⁶⁵Ga in the p3/2–f5/2–p1/2 shell model with a Gaussian force

⁶⁵Ga is modelled as three protons and six neutrons outside an inert ⁵⁶Ni core, in the finite basis of the orbits 1p3/2, 0f5/2 and 1p1/2 at ε = 0, 0.8 and 1.1 MeV. They interact only through the force v exp(−r₁₂²/b²), for oscillator orbitals of length b, with v = −30, −30, 0 and 0 MeV in triplet-even, singlet-even, triplet-odd and singlet-odd states. Bound the ground-state energy E, the lowest of 23,558 levels.

Bounds are rounded outwards (lower ones down, upper ones up). Gaps come from the printed numbers, and each set of other percentages is rounded to sum to 100%, counting any unlisted rest.

Diagonal elements of the interaction V, in MeV:
p3/2–p3/2, J = 0…3: −1.84, −1.15, −0.58, −1.75
p3/2–f5/2, J = 1…4: −2.13, −1.12, −0.78, −1.05 (T = 0) and 0, −0.20, −0.13, −0.82 (T = 1)
p3/2–p1/2, J = 1, 2: −1.96, −1.75 (T = 0) and 0, −1.17 (T = 1)
f5/2–f5/2, J = 0…5: −1.48, −1.16, −0.60, −0.81, −0.25, −1.70
f5/2–p1/2, J = 2, 3: −0.71, −1.47 (T = 0) and −0.71, −0.10 (T = 1)
p1/2–p1/2, J = 0, 1: −0.92, −1.40
Between J = 0 pairs in p3/2, f5/2, p1/2, V ≈ [−1.84, −0.57, −1.30; −0.57, −1.48, −0.40; −1.30, −0.40, −0.92].

Average over all determinants of protons (p3/2)³, neutrons (p3/2)⁴ (f5/2)². Pair counts times means of the unrounded V, isospin 0 then 1, are 7.5·(−1.574) + 13.5·(−0.795) for p3/2–p3/2, 3·(−1.119) + 11·(−0.387) for p3/2–f5/2 and 1·(−0.450) for f5/2–f5/2. With Σε = 1.6, this centroid gives E ≤ −29.00.

H is the sum over 36 pairs of V + (ε₁ + ε₂)/8, whose lowest eigenvalues, with their (J, T), are at least −2.969 (0, 1), −2.824 (1, 0), −2.607 (1, 0) and −1.985 (2, 0). So E ≥ 36·(−2.969) ≥ −106.89. By Sasaki's bound one pair state holds at most (9 − 1)/2 = 4 pairs, so filling the multiplets gives E ≥ 12·(−2.969) + 12·(−2.824) + 12·(−2.607) ≥ −100.80.

Minimizing ⟨H⟩ over two-body density matrices that obey necessary conditions gives a lower bound. Coupled to good angular momentum, the matrix has 63 entries, with ⟨T²⟩ ≥ 15/4. D, Q and G require ⟨O†O⟩ ≥ 0 for O = aa, a†a† and a†a, and T1 and T2 require ⟨O†O + OO†⟩ ≥ 0 for a†a†a† and a†a†a, in blocks labelled by the rank and isospin of O. Where a row's optimum clearly violates a block not yet imposed, one is named. The last row gives up isospin averaging, to fix exactly Z = 3 valence protons.
conditions | blocks, largest size | E ≥ | gap | violated eigenvalue | time
D | 10, 5 | −106.88 | 1014% | G(1, 0): −4.7 | 30 ms
DQ | 20, 5 | −103.28 | 963% | G(1, 0): −3.5 | 50 ms
DG | 22, 8 | −40.90 | 70% | Q(1, 0): −0.054 | 70 ms
DQG | 32, 8 | −40.86 | 70% | T2(1/2, 1/2): −0.18 | 80 ms
+T1 | 45, 22 | −40.44 | 64% | T2(3/2, 1/2): −0.097 | 0.2 s
+T2 | 60, 66 | −38.74 | 39% | – | 0.9 s
+sharp Z | 64, 130 | −37.20 | 17% | – | 10 s
From above, Hartree–Fock (0.1 s) gives −35.15 and diagonalization (23,558 states, 2 s) gives −35.99. So −37.20 ≤ E ≤ −35.99 MeV, with the lower bound from the +sharp Z row, whose own certificate isn't printed. Gaps to that upper bound are shares of 6.99 MeV, the trial state's gain below the centroid.

In the trial state, the DQG certificate's squares make up its gap of 4.87 MeV (G 92%, D 7%, Q 1%). Of its 12 G blocks, these matter most. Listed, from unrounded values, are the lowest eigenvalue at the DQ optimum, the MeV lost if the block is dropped, its squares' value in the trial state, and the main transitions in its leading square.
block | eigenvalue | loss | value | transitions
(1, 0) | −3.50 | 11 | 0.84 | 29% f5/2→f5/2, 23% p1/2→p3/2, 20% p3/2→p3/2
(1, 1) | −0.83 | 2.9 | 2.62 | 30% f5/2→f5/2, 27% p3/2→p3/2, 19% p1/2→p3/2
(2, 0) | −3.50 | 1.3 | 0.31 | 37% f5/2→p3/2, 34% f5/2→p1/2, 9% p3/2→p1/2
(2, 1) | −0.83 | 0.78 | 0.41 | 38% f5/2→p1/2, 29% p1/2→p3/2, 19% f5/2→p3/2
(3, 0) | −3.50 | 0.69 | 0.19 | 65% f5/2→f5/2, 25% f5/2→p1/2, 7% p3/2→p3/2
(4, 0) | −2.46 | 0.031 | 0.13 | 85% f5/2→p3/2, 15% p3/2→f5/2

The orbits' occupations (uncertified), and the number of pairs in the fullest J = 0 isotriplet, with I the total spin:
optimum | p3/2 | f5/2 | p1/2 | pairs | ⟨I²⟩
DQ | 4.00 | 3.00 | 2.00 | 36.00 | −299.3
DQG | 5.03 | 1.75 | 2.22 | 2.91 | 0.1
+T1 | 5.12 | 1.82 | 2.06 | 2.88 | 0.007
+T2 | 5.79 | 0.97 | 2.24 | 2.56 | 0.5
Hartree–Fock | 6.82 | 0.04 | 2.14 | 2.12 | 4.4
diagonalization | 6.55 | 0.41 | 2.04 | 2.13 | 3.8
The +T2 optimum is still no state, as an odd number of nucleons has ⟨I²⟩ ≥ 3/4.

The lowest level of each of these spins, with the same H, has these two lower bounds and upper bound:
I | DQG | +T2, proton number fixed exactly | E ≤
1/2 | −40.85 | −37.17 | −35.57
3/2 | −40.76 | −37.02 | −35.99
5/2 | −40.59 | −36.74 | −34.94
7/2 | −40.32 | −36.33 | −34.11
9/2 | −39.96 | −35.76 | −33.59
11/2 | −39.48 | −34.98 | −32.75
13/2 | −38.88 | −33.99 | −31.79
These figures can't order I = 1/2, 5/2 or 7/2 against I = 3/2. Above the I = 3/2 level, I = 9/2 lies at 0.23 to 3.43, I = 11/2 lies at 1.01 to 4.27 and I = 13/2 lies at 2.00 to 5.23 MeV.